Thermal correlation of the spin-½ XYZ model on the edge-decorated honeycomb lattice at T = 25

The infinite edge-decorated honeycomb lattice has sites A to E in each cell (x,y). The bonds are A–B, A–C, A–E(0,−1), B–D(−1,0), C–D, D–E and their translates, where a bare letter means cell 0. Each site has Pauli matrices X, Y, Z, and H is the sum of XᵢXⱼ + 2 YᵢYⱼ + 4 ZᵢZⱼ over bonds. Bound ⟨Z₁Z₂⟩, where spin 1 is on A and spin 2 is on B, in any equilibrium state at temperature T = 25 that has all of H's symmetries.

Bounds are rounded outwards (lower ones down, upper ones up), unless marked "about". Gaps come from the printed numbers.

In equilibrium no local operator a can lower the free energy, which gives the energy–entropy balance ⟨a†[H,a]⟩/T ≥ ⟨a†a⟩ ln(⟨a†a⟩/⟨aa†⟩). The right side is convex, and so at least its tangent (1 + t)⟨a†a⟩ − c⟨aa†⟩ whenever c ≥ eᵗ.

Number the nearby sites 3 = C, 4 = E(0,−1), 5 = D(−1,0). Then [H, X₁] = −4iZ₁Y₂ + 8iY₁Z₂ − 4iZ₁Y₃ + 8iY₁Z₃ − 4iZ₁Y₄ + 8iY₁Z₄ and [H, Z₁] = −2iY₁X₂ + 4iX₁Y₂ − 2iY₁X₃ + 4iX₁Y₃ − 2iY₁X₄ + 4iX₁Y₄, and so on. Symmetry, with complex conjugation, reduces the averages needed below to m₁ = ⟨Z₁Z₂⟩, m₂ = ⟨X₁X₂⟩, m₃ = ⟨Y₁Y₂⟩, m₄ = ⟨Z₁Z₅⟩, m₅ = ⟨Z₂Z₃⟩, m₆ = ⟨Y₁Y₅⟩, m₇ = ⟨X₁X₅⟩, m₈ = ⟨Y₂Y₃⟩ and m₉ = ⟨X₂X₃⟩. Each inequality is scaled to whole numbers.

For a lower bound:
a = X₁X₂ − Y₁Y₂ has ⟨a†a⟩ = 2 + 2m₁, ⟨aa†⟩ = 2 + 2m₁ and ⟨a†[H,a]⟩ = −48m₁ − 6m₂ − 12m₃ − 16m₄ − 32m₅, and with t = 0, c = 1 gives −24m₁ − 3m₂ − 6m₃ − 8m₄ − 16m₅ ≥ 0.
a = X₂ + X₁ + iY₁Z₂ + iZ₁Y₂ has ⟨a†a⟩ = 4 − 4m₁ + 4m₂ + 4m₃, ⟨aa†⟩ = 4 + 4m₁ + 4m₂ − 4m₃ and ⟨a†[H,a]⟩ = 16 − 64m₁ + 4m₂ − 8m₃ + 16m₄ + 32m₅ − 8m₆ − 4m₇ − 16m₈ − 8m₉, and with t = 1/4, c = 9/7 gives 137 + 1327m₁ + 53m₂ − 1831m₃ + 112m₄ + 224m₅ − 56m₆ − 28m₇ − 112m₈ − 56m₉ ≥ 0.
a = −iY₂ + X₁Z₂ + iY₁ − Z₁X₂ has ⟨a†a⟩ = 4 − 4m₁ − 4m₂ − 4m₃, ⟨aa†⟩ = 4 + 4m₁ + 4m₂ − 4m₃ and ⟨a†[H,a]⟩ = 40 − 88m₁ − 52m₂ − 64m₃ + 16m₄ + 32m₅ + 8m₆ + 4m₇ + 16m₈ + 8m₉, and with t = 1/2, c = 5/3 gives 85 + 343m₁ + 397m₂ − 121m₃ + 24m₄ + 48m₅ + 12m₆ + 6m₇ + 24m₈ + 12m₉ ≥ 0.
a = X₂ − X₁ − iY₁Z₂ + iZ₁Y₂ has ⟨a†a⟩ = 4 − 4m₁ − 4m₂ − 4m₃, ⟨aa†⟩ = 4 + 4m₁ − 4m₂ + 4m₃ and ⟨a†[H,a]⟩ = 48 − 96m₁ − 60m₂ − 72m₃ + 16m₄ + 32m₅ + 8m₆ + 4m₇ + 16m₈ + 8m₉, and with t = 1, c = 11/4 gives 123 + 379m₁ − 135m₂ + 403m₃ + 16m₄ + 32m₅ + 8m₆ + 4m₇ + 16m₈ + 8m₉ ≥ 0.
Added with weights 94, 3, 6, 17, these make 3012 + 10226m₁ − 36m₂ + 68m₃ + 40m₆ + 20m₇ + 80m₈ + 40m₉ ≥ 0. As no m exceeds 1 in size, m₁ ≥ −1648/5113, about −0.322.

For an upper bound:
a = X₁X₂ + Y₁Y₂ has ⟨a†a⟩ = 2 − 2m₁, ⟨aa†⟩ = 2 − 2m₁ and ⟨a†[H,a]⟩ = −48m₁ − 6m₂ − 12m₃ + 16m₄ + 32m₅, and with t = 0, c = 1 gives −24m₁ − 3m₂ − 6m₃ + 8m₄ + 16m₅ ≥ 0.
a = X₂ + X₁ − iY₁Z₂ − iZ₁Y₂ has ⟨a†a⟩ = 4 + 4m₁ + 4m₂ − 4m₃, ⟨aa†⟩ = 4 − 4m₁ + 4m₂ + 4m₃ and ⟨a†[H,a]⟩ = −16 − 64m₁ − 28m₂ − 8m₃ − 16m₄ − 32m₅ + 8m₆ − 4m₇ + 16m₈ − 8m₉, and with t = 1/8, c = 17/15 gives −91 − 1739m₁ − 163m₂ + 1307m₃ − 96m₄ − 192m₅ + 48m₆ − 24m₇ + 96m₈ − 48m₉ ≥ 0.
a = −iY₂ + Z₁X₂ has ⟨a†a⟩ = 2 + 2m₁, ⟨aa†⟩ = 2 − 2m₁ and ⟨a†[H,a]⟩ = −16 − 32m₁ − 10m₂ − 8m₃ − 16m₄, and with t = −1/8, c = 23/26 gives −807 − 6239m₁ − 520m₂ − 416m₃ − 832m₄ ≥ 0.
a = X₁Z₂ − iY₁ has ⟨a†a⟩ = 2 + 2m₁, ⟨aa†⟩ = 2 − 2m₁ and ⟨a†[H,a]⟩ = −16 − 48m₁ − 10m₂ − 8m₃ − 32m₅, and with t = −1/8, c = 23/26 gives −807 − 7071m₁ − 520m₂ − 416m₃ − 1664m₅ ≥ 0.
a = −iY₂ + X₁Z₂ − iY₁ + Z₁X₂ has ⟨a†a⟩ = 4 + 4m₁ − 4m₂ + 4m₃, ⟨aa†⟩ = 4 − 4m₁ + 4m₂ + 4m₃ and ⟨a†[H,a]⟩ = −24 − 72m₁ + 12m₂ − 48m₃ − 16m₄ − 32m₅ − 8m₆ + 4m₇ − 16m₈ + 8m₉, and with t = −1/8, c = 23/26 gives −599 − 6447m₁ + 4887m₂ − 1223m₃ − 416m₄ − 832m₅ − 208m₆ + 104m₇ − 416m₈ + 208m₉ ≥ 0.
Added with weights 421, 5, 3, 3, 1, these make −5896 − 65176m₁ − 311m₂ + 290m₃ − 24m₄ − 48m₅ + 32m₆ − 16m₇ + 64m₈ − 32m₉ ≥ 0. As no m exceeds 1 in size, m₁ ≤ −5079/65176, about −0.078.

Imposing this for every a on k connected sites, at 12 equally spaced t up to ±0.6875, with stationarity and positive density matrices on k + 1 sites, is a semidefinite program. Gaps are relative to the size of a 14-site cluster's uncertified −0.16.
k | shapes of k sites | unknown averages | m₁ ≥ | m₁ ≤ | gap | time
1 | 2 | 3 | −1.000 | 0.145 | 716% | 0.2 s
2 | 1 | 9 | −0.283 | −0.092 | 119% | 0.1 s
3 | 2 | 42 | −0.196 | −0.129 | 42% | 1 s
4 | 2 | 189 | −0.180 | −0.142 | 24% | 42 s

At k = 3, the range is [−0.936, 0.991] without the balance inequalities, [−0.421, −0.129] with only the negative t, [−0.196, −0.109] with only the positive t, and [−0.199, −0.128] with four t up to ±0.5625. Leaving out stationarity changes neither end by as much as 0.001. At other temperatures, with the t spaced to suit, it is [−0.042, −0.038] at T = 100, [−0.088, −0.073] at T = 50, [−0.467, −0.186] at T = 25/2 and [−0.842, −0.213] at T = 25/4.